Sturmian bounds for H₆⁵⁺ as a centred trigonal bipyramid

Nucleus 1 (charge 1) is at (0,0,0); nuclei 2–4 (charge 1) are at height z = 0, 4 from the z axis, at azimuths 0°, 120° and 240°; nucleus 5 (charge 1) is at (0,0,2.4); nucleus 6 (charge 1) is at (0,0,−2.4). They are held fixed. An electron in ℝ³, at distances r₁, …, r₆ from them, has H = −½Δ − 1/r₁ − … − 1/r₆ in atomic units. We enclose its ground energy E.

Bounds are rounded outwards (lower ones down, upper ones up), and the ratios Mv/v up for E's lower bound and down for its upper one. Gaps and percentages of −E come from the printed bounds.

The point group D₃h makes the sites within {2–4} and {5,6} equivalent. The table gives the distances Rᵢⱼ, the potential of the other charges Zⱼ, and ⟨H⟩ (rounded up) in each nucleus's own 1s orbital. Distances, overlaps and matrices are shown rounded, but used unrounded.
site | to 1 | to 2 | to 3 | to 4 | to 5 | to 6 | Σ Zⱼ/Rᵢⱼ | 1s energy
1 | 0 | 4 | 4 | 4 | 2.4 | 2.4 | 1.58 | −2.05
2 | 4 | 0 | 6.93 | 6.93 | 4.66 | 4.66 | 0.967 | −1.46
5 | 2.4 | 4.66 | 4.66 | 4.66 | 0 | 4.8 | 1.27 | −1.75
Site 1 gives E ≤ −2.05, and merging all 6 units of charge gives E ≥ −18.

In the inner product of −½Δ + k²/2, k/rᵢ = Σₙ Pᵢₙ/n, where Pᵢₙ projects on the n² Sturmians of shell n about site i (hydrogen orbitals, all with exponent k). So H ≥ −k²/2 exactly when K = Σ ZᵢPᵢₙ/n is at most k (Birman–Schwinger). Past shell N, replacing 1/n by 1/(N+1) raises K and gives a lower bound on E, while replacing it by 0 gives an upper bound. As Σₙ Pᵢₙ = 1, either leaves a finite matrix.

For N = 1, K ≤ 3 + ½Σ ZᵢPᵢ₁, and that sum's nonzero eigenvalues are those of Mᵢⱼ = S(Rᵢⱼ)Zⱼ, with the overlap S(R) = (1+kR)e^(−kR). For a positive v, the top one lies between the least and greatest (Mv)ᵢ/vᵢ (Collatz–Wielandt). At k = 3.55, S(2.4) = 0.0019 and the rest are under 0.0005. With v = 1 the greatest ratio is 1.004. So K ≤ 3 + 1.004/2 ≤ 3.55, and E ≥ −6.30125.
For the upper bound, K ≥ Σ ZᵢPᵢ₁. At k = 1.27, S(2.4) = 0.192, S(4) = 0.038, S(4.66) = 0.019, S(4.8) = 0.016 and S(6.93) = 0.0015. Here are M, with its columns summed over equivalent sites, and a v:
M | 1 | 2–4 | 5,6 | v | Mv/v
1 | 1 | 0.113 | 0.384 | 6 | 1.275
2 | 0.038 | 1.003 | 0.037 | 1 | 1.377
5 | 0.192 | 0.056 | 1.016 | 4 | 1.318
So K reaches 1.275 ≥ 1.27, and E ≤ −0.80645.

More shells, with k tuned, give these bounds in interval arithmetic. Only functions invariant under D₃h are needed, as the ground state is positive.
N | functions | tail 6/(N+1) | lower | upper | gap/(−E) | time
1 | 3 | 3 | −6.14 | −0.83 | 253% | 10 ms
2 | 8 | 2 | −3.59 | −1.09 | 119% | 10 ms
3 | 17 | 3/2 | −2.67 | −1.39 | 61% | 10 ms
4 | 31 | 6/5 | −2.31 | −1.66 | 31% | 10 ms
6 | 77 | 6/7 | −2.14 | −2.02 | 5.7% | 20 ms
8 | 155 | 2/3 | −2.115 | −2.076 | 1.9% | 50 ms
12 | 436 | 6/13 | −2.105 | −2.092 | 0.62% | 0.2 s
16 | 939 | 6/17 | −2.1017 | −2.0964 | 0.25% | 1.4 s
20 | 1727 | 2/7 | −2.1008 | −2.0979 | 0.14% | 7.0 s
From N = 12 to 20 the gap falls like N^−2.9. The upper bound passes site 1's −2.05 by N = 8. An uncertified Ritz calculation in 258 Gaussians gives −2.0996.

A cut only misprices the weight beyond it. Here, uncertified, are the N = 20 trial state's weights ⟨Pᵢₙ⟩ in percent, the Gaussians' ⟨1/rᵢ⟩ = −∂E/∂Zᵢ, and the same derivative of the N = 2 lower bound.
site | n=1 | 2 | 3 | 4 | 5 | 6 | 7 | n>7 | ⟨1/rᵢ⟩ | at N=2
1 | 57.7 | 28.9 | 9.3 | 2.2 | 1.0 | 0.2 | 0.2 | 0.5 | 0.988 | 1.80
2 | 0.1 | 0.7 | 4.1 | 15.5 | 31.4 | 28.8 | 9.5 | 9.9 | 0.246 | 0.868
5 | 8.5 | 15.3 | 27.2 | 27.8 | 12.6 | 3.5 | 1.6 | 3.5 | 0.464 | 1.29
So ⟨−½Δ⟩ ≈ −2.100 + 0.988 + 3×0.246 + 2×0.464 ≈ 0.55. Cutting only some sites from 12 shells to 2 drops the lower bound from −2.105 to −2.927 for {2–4} (39% of −E), −2.301 for {5,6} (9.3%) and −2.115 for {1} (0.48%).

Changing the charge of {2–4}, at N = 12:
charge | E
0.25 | [−1.5518, −1.5450]
0.5 | [−1.7354, −1.7265]
0.75 | [−1.920, −1.908]
1 | [−2.105, −2.092]
1.25 | [−2.291, −2.276]
1.5 | [−2.482, −2.463]
E is concave in it, with slope −3⟨1/r₂⟩. So the chords from 1 to 0.25 and 1.5 prove 0.24 ≤ ⟨1/r₂⟩ ≤ 0.260.